Exactly solvable pieces for the mixed-spin (2, 1/2) Heisenberg model on a 2/5-depleted square lattice, J = (1, 1/4, 1, 1)

Spins 2 (A and B sites) and 1/2 (C and D sites) sit on an infinite square lattice with 2/5 of its sites removed. Its 2D cell has six sites (A1, A2, B1, B2, C, D), and C(1,−1) is C shifted by (1,−1) cells. Each cell's seven bonds form four symmetry classes:
class 1, J₁ = 1: A1–A2 (making dimers)
class 2, J₂ = 1/4: A1–B1, A2–B2 (making dimers)
class 3, J₃ = 1: B1–C, B2–C(1,−1) (making three-site paths)
class 4, J₄ = 1: A1–D(−1,0), A2–D (making three-site paths)
H = Σ J Sᵢ·Sⱼ counts each bond once, with ħ = 1. Bound the ground-state energy per site, e.

Decimal bounds are rounded outwards (lower ones down, upper ones up). Gaps and percentages come from the printed numbers.

Let cₖ be the mean of ⟨S·S⟩ over class k. The classes have 1/6, 1/3, 1/3 and 1/3 bonds per site, so e = (1/6)c₁ + (1/12)c₂ + (1/3)c₃ + (1/3)c₄. An operator inequality on a small piece, averaged over its symmetry copies, constrains c₁, c₂, c₃ and c₄ in any state. Minimizing e under such constraints gives a lower bound. A piece's sites are numbered as listed, and a sum of spins shares its letter with its quantum number.

Single bonds allow −6 ≤ c₁, c₂ ≤ 4 for spins 2 and 2 and −3/2 ≤ c₃, c₄ ≤ 1 for spins 1/2 and 2, so e ≥ −5/2, with the optimum c = (−6, −6, −3/2, −3/2).

Stars.
(a) On the two-arm star {A1, D(−1,0), A2}, K = S₂+S₃ and T = S₁+K give S₁·K = (1/2)T(T+1) − (1/2)K(K+1) − 3, with minimum −7 at (K, T) = (5/2, 1/2) (next −11/2 at (5/2, 3/2), then −9/2 at (3/2, 1/2)). Its bonds 1–3 (class 1) and 1–2 (class 4) give c₁ + c₄ ≥ −7, which the last optimum's −15/2 violates.
(b) On the two-arm star {C, B1, B2(−1,1)}, K = S₂+S₃ and T = S₁+K give S₁·K = (1/2)T(T+1) − (1/2)K(K+1) − 3/8, with minimum −5/2 at (K, T) = (4, 7/2) (next −2 at (3, 5/2), then −3/2 at (2, 3/2)). Its two bonds of class 3 give 2c₃ ≥ −5/2, which the last optimum's −3 violates.
(c) The two-arm star {D, A2, A1(1,0)} has the levels of (b). Its two bonds of class 4 give 2c₄ ≥ −5/2, which the last optimum's −3 violates.
(d) On the three-arm star {A1, D(−1,0), A2, B1}, K = S₂+S₃+S₄ and T = S₁+K give S₁·K = (1/2)T(T+1) − (1/2)K(K+1) − 3, with minimum −11 at (K, T) = (9/2, 5/2) (next −9 at (7/2, 3/2), then −15/2 at (9/2, 7/2)). Its bonds 1–3 (class 1), 1–4 (class 2) and 1–2 (class 4) give c₁ + c₂ + c₄ ≥ −11, which the last optimum's −27/2 violates.
By (a), (b), (c) and (d), e = (1/12)(c₁ + c₄) + (1/6)(2c₃) + (1/12)(2c₄) + (1/12)(c₁ + c₂ + c₄) ≥ −7/12 − 5/12 − 5/24 − 11/12 = −17/8, now at c = (−23/4, −4, −5/4, −5/4).

Trial states give upper bounds.
Put A2 and B1 down and A1, B2, C and D up, reversing with each step along the first axis. Then 1 of 1, 2 of 2, 2 of 2 and 2 of 2 bonds are antiparallel, so c = (−4, −4, −1, −1) and e ≤ −5/3 < −1.6666.
On each antiparallel bond of class 1, 3 or 4, with i up and j down, now apply exp(−2iθ SˣᵢSʸⱼ), and write s = sin θ, u = cos θ. These gates commute, and a partner of spin S shortens a site's mean spin by u^(2S). Summing 2S over a site's partners gives m = 5 (A1, A2), 1 (B1, B2) and 8 (C, D). With g = uᵐ⁻¹, a gated bond's ⟨S·S⟩ is multiplied by gᵢgⱼ + s(gᵢ + gⱼ), and any other's by u^(2S) for each partner that its ends don't share:
  c₁ = −4u⁸ − 8su⁴
  c₂ = −4u⁶
  c₃ = −u⁷ − s − su⁷
  c₄ = −u¹¹ − su⁴ − su⁷
At s = 0.18, c ≈ (−4.8545, −3.6237, −1.2315, −1.1632) and e ≤ −1.9092.
Or isolate the two-arm star {A2, D, A1} and the two-arm star {C, B1, B2(−1,1)}, repeated in every cell. Rotation-averaged ground states make all other bonds vanish. On {A2, D, A1}, the levels are those of (a). On {C, B1, B2(−1,1)}, the levels are those of (b). So e ≤ (−7 − 5/2)/6 = −19/12 < −1.5833.

Each row keeps the pieces above it, except in the last column. Gaps run from the exact fractions above to the −1.9092 of the gated state, relative to its magnitude.
pieces added | inequalities kept for these pieces (the strongest for each left side) | e ≥ | gap | e ≥ from these and single bonds
single bonds | 8 | −2.5000 | 31% | −2.5000
stars | 7 | −2.1250 | 11% | −2.1250
Of the inequalities kept in all rows together, three aren't printed above, as no bound in the table needs them.

So −2.1250 ≤ e ≤ −1.9092. The gated state leaves slack 0.9823 in (a), 0.0370 in (b), 0.1736 in (c) and 1.3586 in (d). Multiplied by 1/12, 1/6, 1/12 and 1/12, that is 38%, 3%, 7% and 52% of the gap of 0.2158. With e ≤ −1.9092, the inequalities above force c₁ ≤ −3.455; c₂ ≤ −1.410; −1.250 ≤ c₃ ≤ −0.602; −1.250 ≤ c₄ ≤ −0.303.